Lehmann's bounds on two ¹Σ⁺ levels of LiHe₂H⁶⁺ (line, R = 2 bohr)

Two electrons move in the continuum around fixed nuclei: Li, H, He(1) and He(2) lie on a line in that order, with spacing R, where R = 2. In atomic units Ĥ = h₁ + h₂ + 1/r₁₂, with h = −∇²/2 − 3/r_Li − 1/r_H − 2/r_He(1) − 2/r_He(2). Energies omit the nuclear repulsion, 2/2 + 3/2 + 4/2 + 2/4 + 6/4 + 6/6 = 7.5. The point group is C∞v, of whose rotations about the z axis only multiples of 45° are used to sort the states. In the sector ¹Σ⁺ (totally symmetric), the levels are E₀ ≤ E₁ ≤ …, with each multiplet counted once. Enclose the lowest few together.

Energy bounds are rounded outwards (lower ones and ρ down, upper ones up), and certified gaps are rounded up. The height above E₀ and its percentage come from the printed bounds.

The states of h below −1.92 are counted by the eigenvalues above 1 of its Birman–Schwinger kernel. Expanding that in 1540 Sturmians, with a bound on the rest, shows that eigenvalue number 14 is at most 0.992, so there are only 13: 7×σ + 3×π. Gaussian orbitals |i⟩ approximate those, and 6×σ + 2×π more allow for correlation. Bounds on their residuals prove h ≥ Σ eᵢ|i⟩⟨i| − 1.92(1 − P), where P projects on all 23. These are the main ones used below, with their radius about the centre of charge, their mean inverse distance from each kind of centre (which shows where they sit) and their e:

orbital | √⟨r²⟩ | ⟨1/r_Li⟩ | ⟨1/r_H⟩ | ⟨1/r_He(1)⟩ | ⟨1/r_He(2)⟩ | e
1σ | 2.79 | 3.00 | 0.51 | 0.25 | 0.17 | −5.848
2σ | 1.73 | 0.24 | 0.49 | 1.86 | 0.63 | −4.303
3σ | 3.08 | 0.19 | 0.33 | 0.69 | 1.85 | −3.717
4σ | 1.64 | 0.58 | 1.24 | 0.55 | 0.31 | −3.259
5σ | 2.2 | 0.62 | 0.67 | 0.58 | 0.37 | −2.322
6σ | 3.6 | 0.72 | 0.39 | 0.25 | 0.17 | −2.182

Without repulsion a configuration has its bare energy, the sum of its e. A state with an electron outside P is only known to lie above −5.848 − 1.92 = −7.768, a ceiling on every bound from these orbitals. Bazley's projection restores part of the repulsion: by Cauchy–Schwarz, 1/r₁₂ is at least the operator that is (Q r₁₂ Q)⁻¹ on a set Q of configurations and 0 elsewhere, so that replacement lowers every level.

Alone in Q, a configuration is lifted by 1/⟨r₁₂⟩, which is less than its true ⟨1/r₁₂⟩, while the others stay at their bare energies. The lowest few are:

sector | configuration | bare | ⟨r₁₂⟩ | bare + 1/⟨r₁₂⟩ | ⟨1/r₁₂⟩
¹Σ⁺ | (1σ)² | −5.848 − 5.848 = −11.696 | 0.7316 | −10.33 | 1.87
¹Σ⁺ | 1σ 2σ | −5.848 − 4.303 = −10.151 | 4.218 | −9.91 | 0.246
¹Σ⁺ | 1σ 3σ | −5.848 − 3.717 = −9.565 | 5.601 | −9.39 | 0.191
¹Σ⁺ | 1σ 4σ | −5.848 − 3.259 = −9.107 | 2.252 | −8.66 | 0.585
¹Σ⁺ | (2σ)² | −4.303 − 4.303 = −8.606 | 1.244 | −7.80 | 1.13
¹Σ⁺ | 1σ 5σ | −5.848 − 2.322 = −8.170 | 2.657 | −7.79 | 0.624
¹Σ⁺ | 1σ 6σ | −5.848 − 2.182 = −8.030 | 2.089 | −7.55 | 0.699

That projection supplies a ρ ≤ Eₙ. Take the lowest n Ritz functions ψ of K correlated Gaussians, with upper bounds λ and residuals r = (Ĥ − λ)ψ. If their matrix of (Ĥ − x)(Ĥ − ρ) has k negative eigenvalues, then at least k levels lie between x and ρ, so Eₙ₋ₖ > x. That is Lehmann's bound. Even with half its kinetic energy, h is certified to stay above −13.9. So with T the electrons' kinetic energy and any s > 0, Ĥ + c ≥ (T + s)/2 for c = 27.8 + s/2. Dividing the product by Ĥ + c gives a weighted bound, in which (ρ + c)μ takes the place of ‖r‖² when x is near λ, for a certified μ ≥ 2⟨r|(T + s)⁻¹|r⟩. For comparison, "one by one" estimates the gap from applying that to single functions from the top down, each taking as its ρ the better of the result for the level above and Bazley's bound on it.

¹Σ⁺ has 13·14/2 (σ⊗σ) + 5·6/2 (π⊗π) = 106 configurations. With Q made from the lowest orbitals:

orbitals | size of Q | E₀ ≥ | E₁ ≥ | E₂ ≥
1 | 1 | −10.330 | −10.151 | −9.565
2 | 3 | −10.330 | −9.914 | −9.565
3 | 6 | −10.329 | −9.912 | −9.382
4 | 10 | −10.319 | −9.910 | −9.380
8 | 13 | −10.317 | −9.910 | −9.380
13 | 34 | −10.281 | −9.909 | −9.378
18 | 65 | −10.265 | −9.909 | −9.378
23 | 106 | −10.148 | −9.908 | −9.377

Take n = 2, ρ = −9.377, s = 10 and c = 32.8. In brackets is each Ritz value's gap to its weighted lower bound, with both rounded outwards:

K | λ₀ | λ₁ | seconds
8 | −9.885 (5.868) | −9.764 (5.275) | 0.4
16 | −9.951 (2.773) | −9.839 (1.687) | 0.8
32 | −9.966 (0.550) | −9.879 (0.437) | 1.7
64 | −9.970 (0.038) | −9.885 (0.076) | 4.4
128 | −9.9710 (0.0037) | −9.8862 (0.0064) | 15
256 | −9.97104 (0.00028) | −9.88632 (0.00057) | 57

At K = 256, the certified gaps compare with the estimates from the matrix's diagonal alone:

level | ‖r‖²/(ρ − λ) | unweighted gap | μ(ρ + c)/(ρ − λ) | weighted gap | one by one
E₀ | 0.502/0.59404 ≈ 0.85 | 0.97 | 6.73×10⁻⁶·23.423/0.59404 ≈ 0.00027 | 0.00028 | 0.0018
E₁ | 0.537/0.50932 ≈ 1.1 | 0.94 | 1.22×10⁻⁵·23.423/0.50932 ≈ 0.00056 | 0.00057 | 0.00056

level | leading configurations (uncertified) | best enclosure | height above E₀
E₀ | (1σ)² 94% | [−9.97132, −9.97104] | —
E₁ | 1σ 2σ 97% | [−9.88689, −9.88632] | [0.08415, 0.08500] (±0.50%)